The one-dimensional soft-Coulomb model of [Li–H–H]⁺

Four electrons on a continuous line repel by w(r) = 1/√(r² + 0.25), in atomic units. Fixed nuclei of charges 3, 1 and 1 at x = −4, 0 and 4 attract each with v(x) = −3/√((x + 4)² + 0.25) − 1/√(x² + 0.25) − 1/√((x − 4)² + 0.25). E is the lowest singlet, and E′ the lowest triplet. Nuclear repulsion is not included.

Bounds, including those on v, orbital energies and Onsager's cost, are rounded outwards (lower ones down, upper ones up). Gaps and the percentage recovered come from the printed numbers.

Cutting the line at ±11 with Neumann conditions can only lower E, and v ≥ −0.585 outside. With one, two, three or four electrons out there, their repulsion dropped and the rest bounded as below, the energy is at least −9.588 − 0.585 = −10.173, −7.891 − 2 × 0.585 = −9.061, −4.657 − 3 × 0.585 = −6.412 or −4 × 0.585 = −2.340. So a lower bound for |x| < 11 holds on the whole line, up to −10.173.

At the nuclei, v(−4) = −6 − 1/√16.25 − 1/√64.25 = −6.373, v(0) = −3/√16.25 − 2 − 1/√16.25 = −2.992 and v(4) = −3/√64.25 − 1/√16.25 − 2 = −2.622. Inside the cuts, orbitals 1 to 6 have energies of at least −4.657, −2.454, −2.198, −1.821, −1.596, −1.208. Dropping w gives E ≥ −2 × 4.657 − 2 × 2.454 = −14.222.

Onsager: w is positive definite, so the four electrons with countercharges 1.7, 0.7 and 0.5 at −4, 0 and 4 have energy ≥ 0, self-terms included. In place of their repulsion, v becomes −1.3/√((x + 4)² + 0.25) − 0.3/√(x² + 0.25) − 0.5/√((x − 4)² + 0.25), at a cost of ½(4 + 1.7² + 0.7² + 0.5²)w(0) + 1.54w(4) + 0.85w(8) ≤ 8.119. The new levels inside the cuts give E ≥ −2 × 1.752 − 2 × 0.800 − 8.119 = −13.223, recovering 30% of w's effect (about 3.37).

A preliminary trial state gives E ≤ −10.82. Bazley's inequality w ≥ P[P(w + c)⁻¹P]⁻¹P − c holds for any projection P and shift c > 0. If P keeps the orbital products with energy under the cutoff −10.82 + 6c, all others stay at or above −10.82, and a finite matrix gives the bound. Projected singly, the pairs in the orbitals (1,1,2,2), even or odd under exchange, would trade means for harmonic means:
pair | number | ⟨w⟩ | 1/⟨1/(w + 0.05)⟩ − 0.05
(1,1) even | 1 | 1.463 | 1.314
(1,2) odd | 3 | 0.962 − 0.160 ≈ 0.802 | 0.666
(1,2) even | 1 | 0.962 + 0.160 ≈ 1.122 | 0.841
(2,2) even | 1 | 0.904 | 0.616
First order is about −14.222 + 1.463 + 3 × 0.802 + 1.122 + 0.904 ≈ −8.327. The cutoff −10.52 keeps 84 singlets and gives −10.972. The best trial state's main configurations in the first eight orbitals have these uncertified weights.
orbitals | energy | in that matrix's lowest state | in the best trial state
(1,1,3,4) | −2 × 4.657 − 2.198 − 1.821 = −13.333 | 0.8337 | 0.8233
(1,1,2,4) | −2 × 4.657 − 2.454 − 1.821 = −13.589 | 0.1125 | 0.1123
(1,1,3,3) | −2 × 4.657 − 2 × 2.198 = −13.710 | 0.0164 | 0.0166
(1,1,4,5) | −2 × 4.657 − 1.821 − 1.596 = −12.731 | 0.0102 | 0.0109
(1,1,3,5) | −2 × 4.657 − 2.198 − 1.596 = −13.108 | 0.0084 | 0.0083
(1,1,3,6) | −2 × 4.657 − 2.198 − 1.208 = −12.720 | 0.0069 | 0.0068
(1,3,4,5) | −4.657 − 2.198 − 1.821 − 1.596 = −10.272 | left out | 0.0041
all others | – | 0.0119 | 0.0177

Rayleigh–Ritz with walls at ±11 gives upper bounds, and gaps are relative to w's effect, 3.37.
c | cutoff | Neumann states | lower | upper | gap | time
0.05 | −10.52 | 84 | −10.98 | −10.82 | 4.7% | 80 ms
0.3 | −9.02 | 251 | −10.921 | −10.842 | 2.3% | 0.15 s
0.7 | −6.62 | 1054 | −10.884 | −10.857 | 0.80% | 0.72 s
So −10.884 ≤ E ≤ −10.857. The trial state has ⟨Σw⟩ ≈ 2.45 and largest natural occupations 1.994, 1.139, 0.860, 0.006, with 2.01, 0.99 and 1.00 electrons nearest to x = −4, 0 and 4.

The same method encloses the other state.
state | bound without w (inside the cuts) | main orbitals and weight | lower | upper | minus E
lowest triplet | −13.966 | (1,1,3,4), 84% | −10.882 | −10.855 | [−0.025, 0.029]

Moving the three nuclei gives:
spacings | nuclear repulsion | that plus E | E′ − E (≥ 0 by Lieb–Mattis)
3, 3 | 4w(3) + 3w(6) = 1.8135 | [−9.544, −9.505] | [0, 0.061]
3.5, 3.5 | 4w(3.5) + 3w(7) = 1.5589 | [−9.534, −9.493] | [0, 0.048]
4, 4 | 4w(4) + 3w(8) = 1.3665 | [−9.518, −9.490] | [0, 0.029]
4.5, 4.5 | 4w(4.5) + 3w(9) = 1.2163 | [−9.526, −9.484] | [0, 0.055]
5.5, 5.5 | 4w(5.5) + 3w(11) = 0.9967 | [−9.552, −9.468] | [0, 0.085]